Li²⁺ in a spherical cavity with a Neumann wall: local-energy bounds

In atomic units, H = −½∇² − 3/r acts in the 3D continuum region r < 0.5, with ∂ψ/∂r = 0 at r = 0.5. Bound E, the lowest level with ℓ = 2, from both sides. Levels are counted within that sector.

Bounds are rounded outwards (lower ones down, upper ones up). Gaps come from the printed numbers.

Put r = ½x and write the radial function as r² f(x). On 0 < x < 1,
  Hf = [−2x f″ − 12f′ − 6f]/x.
The boundary condition is f′(1) = −2f(1). If f > 0 inside, E lies between the extremes of the local energy e = Hf/f (Barta). For e to stay finite, f needs f′(0) = −½f(0) (the cusp).

For f = a₀ + a₁x + a₂x² that means a₀ + 2a₁ = 0 and 2a₀ + 3a₁ + 4a₂ = 0, so f = 8 − 4x − x². Then e = (52 + 6x)/(8 − 4x − x²), which is least at x = 0 and greatest at x = 1, so 6.5 ≤ E ≤ 58/3.

Degree 3 allows:
  f = 22 − 11x − 9x² + 5x³,
  f′ = −11 − 18x + 15x²,
  f″ = −18 + 30x,
  x·Hf = 318x − 186x² − 30x³,
  e = (318 − 186x − 30x²)/(22 − 11x − 9x² + 5x³).
Expand both polynomials in x^j(1 − x)^(3 − j):
j | numerator | denominator | ratio
0 | 318 | 22 | 14.45
1 | 768 | 55 | 13.96
2 | 552 | 35 | 15.77
3 | 102 | 7 | 14.57
The denominators are positive, so f has no other zero and e is a weighted mean of the ratios. Rows 1 and 2, rounded outwards, prove 13.96 ≤ E ≤ 15.78. Subdivision sharpens that to 14.35 ≤ E ≤ 15.01, with e least near x = 0.17.

Degree 7 does better:
  f = 1366 − 683x − 579x² + 284x³ + 96x⁴ − 49x⁵ − 7x⁶ + 4x⁷,
  f′ = −683 − 1158x + 852x² + 384x³ − 245x⁴ − 42x⁵ + 28x⁶,
  f″ = −1158 + 1704x + 1152x² − 980x³ − 210x⁴ + 168x⁵,
  x·Hf = 20310x − 10158x² − 8616x³ + 4324x⁴ + 1218x⁵ − 630x⁶ − 24x⁷,
  e = (20310 − 10158x − 8616x² + 4324x³ + 1218x⁴ − 630x⁵ − 24x⁶)/(1366 − 683x − 579x² + 284x³ + 96x⁴ − 49x⁵ − 7x⁶ + 4x⁷).
Expand both polynomials in x^j(1 − x)^(7 − j):
j | numerator | denominator | ratio
0 | 20310 | 1366 | 14.86823
1 | 132012 | 8879 | 14.86789
2 | 356946 | 24009 | 14.86717
3 | 519724 | 34954 | 14.86880
4 | 440044 | 29592 | 14.87037
5 | 216948 | 14594 | 14.86556
6 | 57808 | 3888 | 14.86831
7 | 6424 | 432 | 14.87037
Rows 5 and 4, rounded outwards, prove 14.86556 ≤ E ≤ 14.87038. Subdivision sharpens that to 14.86791 ≤ E ≤ 14.87038, with e least near x = 0.19.

The next level in the sector is Δ ≈ 80.2 higher. Polynomials fitted to flatten e about a numerical solution's energy, checked exactly, give:
degree | lower | upper | gap/Δ | seconds
4 | 14.64 | 15.07 | 0.0054 | 0.006
6 | 14.8671 | 14.8703 | 4.0e-5 | 0.01
8 | 14.868727 | 14.868744 | 2.1e-7 | 0.01

At E ≈ 14.87 the eigenfunction's series begins 1 − 0.5x − 0.424x² + 0.208x³ + 0.0702x⁴ − 0.0351x⁵, and f/1366 begins 1 − 0.5x − 0.424x² + 0.208x³ + 0.0703x⁴ − 0.0359x⁵. The printed f of degree 7 has ⟨r⟩ ≈ 0.4140, against 0.4140 for the eigenfunction (both uncertified). Its bounds are 3.1e-5 Δ apart, while its mean energy agrees with E to 1e-8 Δ.

The sector's lowest level of H + gr² is concave in g, with slope ⟨r²⟩. Local-energy bounds put it above 16.6254 at g = 10, above 13.1060 at g = −10 and below 14.8688 at g = 0. The two chords give 0.17566 ≤ ⟨r²⟩ ≤ 0.17628.